A strict-correlation bound on the ground state of three electrons hopping on 7 sites of a face-centred cubic lattice

A finite lattice model has three spin-polarized electrons, at most one per site. With coordinates in units of 1/√2, the sites are A (0,1,0), B (1,2,0), C (1,1,1), D (0,2,1), E (1,3,1), F (1,0,2), G (0,1,2). The Coulomb pair energy 100/r is rounded to w = 100, 71, 58, 50, 45 at squared distances r² = 1, 2, 3, 4, 5. With n_i counting the particles on site i, the Hamiltonian is Ĥ = T + W, where W is the total repulsion and T hops with amplitude −t = −15 along the bonds AB, AC, AD, BC, BD, BE, CD, CF, CG, DE, DG, FG. E₀ is its lowest eigenvalue.

Bounds are rounded outwards (lower ones down, upper ones up). Gaps come from the printed numbers.

The pair energies are
    B   C   D   E   F   G
A 100 100 100  58  58  71
B     100 100 100  50  58
C         100  71 100 100
D             100  58 100
E                  45  58
F                     100

Upper bounds. Without hopping, the best configuration (list of occupied sites) is AEF, with repulsion 58 + 58 + 45 = 161, so E₀ ≤ 161. A trial vector from diagonalizing 35 states gives E₀ ≤ 123.11, with ⟨n⟩ = A 0.70, B 0.17, C 0.13, D 0.13, E 0.90, F 0.77, G 0.19 (rounding makes them total 2.99). Gaps are relative to the 37.89 that hopping gains.

Lower bounds. For any potential u, Ĥ = (T + Σ u_i n_i) + (W − Σ u_i n_i). The first part describes free fermions, and is at least the sum of its lowest filled levels, which are rounded down here. The second is classical, and is at least its minimum over the 35 configurations.
1. Take u = 0. The filled levels sum to −56.30 − 20.02 − 3.06 = −79.38. The classical minimum is 161, at AEF. So E₀ ≥ 81.62 (gap 110%).
2. Take the mean field of the trial occupations, Σ_{j≠i} w_ij ⟨n_j⟩, rounded and shifted: u = (27, 110, 134, 128, 0, 3, 89). The filled levels sum to −5.79 − 1.73 + 19.70 = 12.18. The classical minimum is 258 − 333 = −75, at BCG. So E₀ ≥ −62.82 (gap 491%).
3. Maximize over u, which is Kohn–Sham theory with the strictly correlated functional, and round: u = (26, 48, 68, 52, 27, 0, 26). The filled levels sum to −18.65 − 0.93 + 25.00 = 5.42. The classical minimum is 229 − 121 = 108, at ACE (tied with AEF, AEG, BDF and CEG). So E₀ ≥ 113.42 (gap 26%).

Before u is rounded, mixtures of the free ground states and of the classical minima share one density, A 0.65, B 0.21, C 0.14, D 0.21, E 0.79, F 0.79, G 0.20 (uncertified; rounding makes them total 2.99). The determinant of the filled levels is itself a trial state, with energy at most 126.6. The gap of 9.69 has two sources: the trial vector lies 2.44 above step 3's sum of levels and 7.25 above its classical minimum. Eight of the vector's likeliest configurations are
configuration | repulsion W | Σu | W − Σu above its minimum | probability
AEF | 58 + 58 + 45 = 161 | 53 | 0 | 0.463
AEG | 58 + 71 + 58 = 187 | 79 | 0 | 0.116
BEF | 100 + 50 + 45 = 195 | 75 | 12 | 0.089
DEF | 100 + 58 + 45 = 203 | 79 | 16 | 0.075
CEF | 71 + 100 + 45 = 216 | 95 | 13 | 0.064
ABF | 100 + 58 + 50 = 208 | 74 | 26 | 0.037
ACE | 100 + 58 + 71 = 229 | 121 | 0 | 0.034
ADF | 100 + 58 + 58 = 216 | 78 | 30 | 0.031

Changing the hopping, with u optimized anew and each gap relative to that hopping's gain:
t | E₀ ≥, with u = 0 | E₀ ≥, best u | E₀ ≤ | gap
2 | 150.4 | 159.904 | 160.304 | 57%
5 | 134.5 | 153.78 | 156.39 | 57%
15 | 81.6 | 113.42 | 123.11 | 26%
20 | 55.1 | 89.74 | 100.91 | 19%
50 | −103.6 | −62.80 | −48.13 | 7.0%
200 | −897.3 | −852.44 | −835.18 | 1.7%